The 3dδ level of BH⁵⁺ at R = 3 bohr

An electron in ℝ³ has H = −½Δ − 5/r_A − 1/r_B in atomic units, with A and B fixed 3 apart. In ξ = (r_A+r_B)/3 and η = (r_B−r_A)/3, 3dδ has axial angular momentum m = 2, no node in ξ and no node in η. We enclose the 3dδ eigenvalue E.

Bounds are rounded outwards (lower ones down, upper ones up). Gaps and percentages come from the printed numbers, unless stated otherwise.

At R = 0 the level is the 3d state of charge 6, at −2. At large R, 3dδ becomes A's n = 3 parabolic state with n₁ = 0, n₂ = 0, at −25/18.

With E = −(2/9)p², 2r_Ar_B(H−E) splits into
X = −∂(ξ²−1)∂ + 4/(ξ²−1) + p²(ξ²−1) − 18ξ on ξ > 1 and Y = −∂(1−η²)∂ + 4/(1−η²) + p²(1−η²) − 12η on |η| < 1.
Let α be X's lowest eigenvalue, and β Y's lowest. Both grow with p, and they cancel at the p of 3dδ. So any p and λ with α ≥ λ ≥ −β prove E ≥ −(2/9)p², and the reverse inequalities prove the reverse.

For a lower bound take p = 2.76 and λ = −8.4, and put ν = 18/2p = 75/23 and x = 5.52(ξ−1). Expand in Laguerre functions, f = x e^(−x/2) Σ cₖLₖ⁽²⁾(x), whose squared norms go as the binomials C(k+2,2). X is the diagonal 11.04(k+3/2) − ν(ν−1) − 18, plus D†D with D = x d/dx + x/2 − 52/23, minus 11.04/(x+11.04). D†D is a sum of squares that link neighbouring k. The last term is −1 plus more squares, since f²x/(x+11.04) is the minimum of (f−d)² + xd²/11.04 over a second series d with coefficients dₖ. Dropping the squares that reach k ≥ 2 can only lower X + 8.4. It leaves a diagonal tail ≥ 20.6 and this form, exact in the proof and rounded here:
−1.412c₀² + 28.88c₁² + (1.261c₀ + 3c₁)² + (c₀ − d₀)² + 3(c₁ − d₁)² + 0.2717(d₀ − d₁)².
Gaussian elimination, here and below on the exact form, gives the pivots 1.27 (d₀), 0.391 (c₀), 3.10 (d₁), 4.01 (c₁). Each negative one counts an eigenvalue under λ, and with no negative pivot, α ≥ −8.4.

On series Σ (2l+1)uₗPₗ⁽²⁾(η) of associated Legendre functions, Y − 8.4 has the form Σ C(l+2,4)[(2l+1)(l²+l−20.4)uₗ² + 12(l+3)(uₗ−uₗ₊₁)² + 7.6176(l+3)(l+4)(uₗ−uₗ₊₂)²/(2l+3)]. Dropping the squares that reach l ≥ 8 leaves a tail ≥ 51.6 and this symmetric 6×6 band matrix:
l | diagonal | to l+1 | to l+2 | pivot
2 | 20.65 | −60 | −32.65 | 20.6
3 | 303.7 | −360 | −177.7 | 129
4 | 2180 | −1260 | −581.7 | 530
5 | 9970 | −3360 | −1477 | 3017
6 | 31158 | −7560 | – | 20744
7 | 76321 | – | – | 70565
With no negative pivot, β ≥ 8.4 and E ≥ −(2/9)(2.76)² ≥ −1.693.

For an upper bound keep every square, but set the coefficients with k ≥ 2 or l ≥ 8 to zero, which can only raise α and β. At p = 2.75, λ = −8.45 and ν = 36/11, X + 8.45 gives
−1.488c₀² + 28.54c₁² + (1.273c₀ + 3c₁)² + 3(0.2727c₁)² + (c₀ − d₀)² + 3(c₁ − d₁)² + 0.2727(d₀ − d₁)² + 1.091d₁²,
which is about −0.91 at (d₀, c₀, d₁, c₁) = (8, 10, 0, −1), so α < −8.45. Y − 8.45 gives Σ C(l+2,4)[(2l+1)(l²+l−20.45)uₗ² + 12(l+3)(uₗ−uₗ₊₁)² + 7.5625(l+3)(l+4)(uₗ−uₗ₊₂)²/(2l+3)], which is about −15472 at (u₂, u₃, u₄, u₅, u₆, u₇) = (500, 149, 37, 8, 1, 0). So β < 8.45 and E < −1.680.

Keeping N Laguerre and L Legendre terms, and tuning p, gives these bounds on E. The spreads are the distances between the two bounds on α, and on β, at the true p.
N | L | α spread | β spread | lower | upper | gap/(−E) | time
0 | 0 | – | – | −4.51 | none | – | 7 ms
2 | 2 | 0.002 | 11 | −3.28 | −1.58 | 101% | 9 ms
2 | 4 | 0.002 | 0.8 | −1.756 | −1.680 | 4.5% | 10 ms
2 | 6 | 0.002 | 0.004 | −1.68323 | −1.68267 | 0.033% | 7 ms
3 | 8 | 1×10⁻⁵ | 7×10⁻⁶ | −1.6827305 | −1.6827288 | 0.00010% | 9 ms
4 | 10 | 2×10⁻⁷ | 4×10⁻⁹ | −1.682729165 | −1.682729146 | 1.1×10⁻⁶% | 8 ms
The first row, with no squares, solves 6p + 9/p − 81/p² = 25. With long cuts but one whole group of squares omitted, the bound is −2.45 without p²(1−η²) (46% too low), −2.45 without 12(1−η) (46% too low), −1.782 without D†D (5.9% too low) and −1.704 without the differences of the dₖ (1.3% too low).

Uncertified, the eigenfunctions of X and Y for 3dδ have ⟨ξ⟩ = 1.656, ⟨ξ²⟩ = 2.878, ⟨η⟩ = 0.511 and ⟨η²⟩ = 0.333. So ⟨1/r_A⟩ = (2/3)(1.656 + 0.511)/(2.878 − 0.333) = 0.568, ⟨1/r_B⟩ = (2/3)(1.656 − 0.511)/(2.878 − 0.333) = 0.300. Their unrounded values give ⟨−½Δ⟩ = 1.46 and, by the virial theorem, dE/dR = 0.076.

Going through the united atom's n = 3 shell, cuts that reach a gap of 0.01% before rounding give:
level | ξ, η nodes | p | N | L | E
3sσ | 2, 0 | 2.7 | 5 | 7 | [−1.5963, −1.5961]
3pσ | 1, 1 | 2.8 | 4 | 9 | [−1.6890, −1.6889]
3pπ | 1, 0 | 2.7 | 3 | 7 | [−1.6318, −1.6316]
3dσ | 0, 2 | 3.1 | 3 | 9 | [−2.1745, −2.1743]
3dπ | 0, 1 | 2.8 | 3 | 8 | [−1.7843, −1.7841]
3dδ | 0, 0 | 2.8 | 3 | 7 | [−1.6828, −1.6827]
This proves 3dσ < 3dπ < 3pσ < 3dδ < 3pπ < 3sσ.